Stretching zero-point energy of ClCO

Consider the 2 bonds of ClCO, leaving out all other motion: 1 is C–Cl (1.812 Å, a = 2.61 Å⁻¹); 2 is C–O (1.155 Å, a = 2.37 Å⁻¹). With Δrᵢ a bond's extension and aᵢ its Morse parameter, let xᵢ = aᵢΔrᵢ ∈ ℝ, pᵢ = −i∂/∂xᵢ and yᵢ = 1 − exp(−xᵢ). Wilson's kinetic matrix and B3LYP/def2-TZVPP force constants, rounded and without couplings under 0.4%, give symmetric matrices g and f. In cm⁻¹, H = p·gp + y·fy, with

p·gp = 12.9p₁² + 13.8p₂² − 11p₁p₂,
y·fy = 5210y₁² + 72900y₂² + 12000y₁y₂.

Bound its lowest eigenvalue E. All claims are about this model, not about experiment.

Bounds, including any figure marked "at least" or "at most", are rounded outwards (lower ones down, upper ones up); within lower bounds, ε and d·η/2 are rounded up, and the bonds' energies down, while the full N is shrunk slightly. The percentages below come from the printed numbers.

Uncoupled, each bond would be a Morse oscillator with energy √(gᵢᵢfᵢᵢ) − gᵢᵢ/4, in all 256.022 + 999.555 = 1255.577. Since |2gᵢⱼpᵢpⱼ| ≤ ε(gᵢᵢpᵢ² + gⱼⱼpⱼ²) for ε = |gᵢⱼ|/√(gᵢᵢgⱼⱼ), and likewise for f, paying for the cross terms leaves the shares (0.587, 0.587) of the gᵢᵢ and (0.692, 0.692) of the fᵢᵢ. So E ≥ 163.33 + 637.23 = 800.56, and with one quantum in bond 1 the next level is at least 1115.87.

Completing a square with any vector field F(x) gives p·gp ≥ div F − F·g⁻¹F. Take F = N(y − η) for a matrix N with diagonal d, so that div F = Σdᵢ(1 − yᵢ), and put η = f⁻¹d/2. What remains is a quadratic form, and

E ≥ tr N − d·η/2 whenever f − Nᵀg⁻¹N ⪰ 0.

For N = diag(215.7, 902.5) that matrix has the pivots 865, 1.67, and E ≥ 1118.2 − 3.86. The choice N = √(gf) makes the matrix vanish. Its trace is half the sum of the harmonic frequencies 461.5, 1953.4, which before their rounding is at least 1207.48. It has d = (215.00, 992.49) and η = (0.0141, 0.00564), whose unrounded values give d·η/2 ≤ 4.33. A rounded version that passes the test exactly is N = [214.99, −267.95; 44.84, 992.47], which gives 1203.14.

From above, take the product of exp(−bᵢ(1 − mᵢ)xᵢ + bᵢyᵢ), with b = (20.1, 72.68) and means ⟨y⟩ = m = (0.0187, 0.00534). Its energy is 626.03 (kinetic) + 626.01 (variances) + 5.10 (m·fm). Ritz's method multiplies it by polynomials in y. Each distance below is to the best opposite bound, 1203.15 or 1203.43, relative to the anharmonic correction 4.33.

method | bound | distance | time
N diagonal | ≥ 1114.34 | 2060% | 20 ms
N full (4 entries) | ≥ 1203.15 | 6.5% | 2 ms
degree 0 (1 function) | ≤ 1257.2 | 1250% | 10 ms
degree 2 (6 functions) | ≤ 1206.1 | 68% | 10 ms
degree 4 (15 functions) | ≤ 1203.60 | 10% | 10 ms
degree 6 (28 functions) | ≤ 1203.44 | 6.7% | 10 ms
degree 8 (45 functions) | ≤ 1203.43 | 6.5% | 10 ms

Temple's inequality cannot start, since 1115.87 is 87.6 below the trial energy. So 1203.15 ≤ E ≤ 1203.43 for ClCO, and the uncoupled value is too high by at least 52.

Relative to the diagonal, bonds 1 and 2 are coupled by −0.412 in g and 0.308 in f, and their y's have correlation −0.290 in the Ritz state. Ignoring it costs at most 90 from below (N diagonal) and at most 55 from above (a product).

Gaps and ratios use the printed bounds unless stated. Intermediate decimals and uncertified values are each rounded from full precision. The final lower bound is that of the full N, kept to eight decimals. The rounded N that is printed proves less.